Proving the ground-state spin of a ring of 7 sites as a hopping varies

The seven sites have one orbital each, and the seven bonds are 1–2–…–7 and 1–7. The Hamiltonian is H = −t Σ hᵢⱼ + U Σ nᵢ↑nᵢ↓, where hᵢⱼ = Σσ (c†ᵢσ cⱼσ + h.c.) hops along a bond. Here t = −1 and U = 12, so energies are in units of |t|.

Let H(λ) be this Hamiltonian with the hopping on 1–2 multiplied by λ. E(S) is the finite model's lowest energy with six electrons and total spin S. Which spin is lowest at each point of 0.2 ≤ λ ≤ 1?

Lower bounds are rounded down, intervals where the spin is proved are rounded inwards, and those that contain a crossing outwards. Percentages come from the printed intervals.

Values on a grid prove nothing in between, but each E is a minimum of functions linear in λ, and so is concave. It therefore lies above the chord through any two lower bounds, between their points, and below the straight line ⟨H(λ)⟩ of any one trial state, whose slope is that state's hopping energy on the scaled bonds per unit λ. The lower bounds below come from verified Cholesky factorizations (the numbers of multiplets are 490 for S = 0 and 588 for S = 1; 0.8 s in all), and the lines from the lowest state at each point, rounded upwards.

λ | E(0) ≥ | line above E(0) | E(1) ≥ | line above E(1) | other spins ≥
0.2 | −2.9866 | −2.9976 + 0.0558λ | −2.8811 | −2.8484 − 0.1628λ | −2.4132
0.6 | −2.9922 | −2.9397 − 0.0872λ | −2.9806 | −2.7697 − 0.3513λ | −2.3963
0.65 | −2.9970 | −2.9264 − 0.1084λ | −2.9989 | −2.7506 − 0.3818λ | −2.3954
1 | −3.0728 | −2.2433 − 0.8294λ | −3.1726 | −2.5609 − 0.6115λ | −2.4020

The lines above E(0) from λ = 0.2 and 0.6 meet at λ ≈ 0.405, at a height of −2.9750. The nearest rival chord, under E(1), is at −2.9321 there and clears both ends too, so S = 0 on that whole interval. Between λ = 0.6 and 0.65, the chord under E(1) minus the line −2.9397 − 0.0872λ above E(0) goes from 0.01142 to −0.00252, which gives S = 0 from 0.6 up to 0.640. Between λ = 0.65 and 0.6, the chord under E(0) minus the line −2.7506 − 0.3818λ above E(1) goes from 0.00177 to −0.01252, which gives S = 1 from 0.65 down to 0.644. The points were chosen one at a time, each near the middle of a long stretch that was still open. Using every interval's chords and the lines from its two ends, they decide this much:

point added | proved | share of the range left open
0.2 and 1 | S = 0 on (0.2, 0.45); S = 1 on (0.803, 1) | 44%
0.6 | S = 0 on (0.2, 0.629); S = 1 on (0.679, 1) | 6.3%
0.65 | S = 0 on (0.2, 0.642); S = 1 on (0.644, 1) | 0.25%

The singlet and the triplet cross somewhere in 0.642 ≤ λ ≤ 0.644. At λ = 0.65 their lines' slopes are −0.1084 and −0.3818, so raising λ favours the triplet.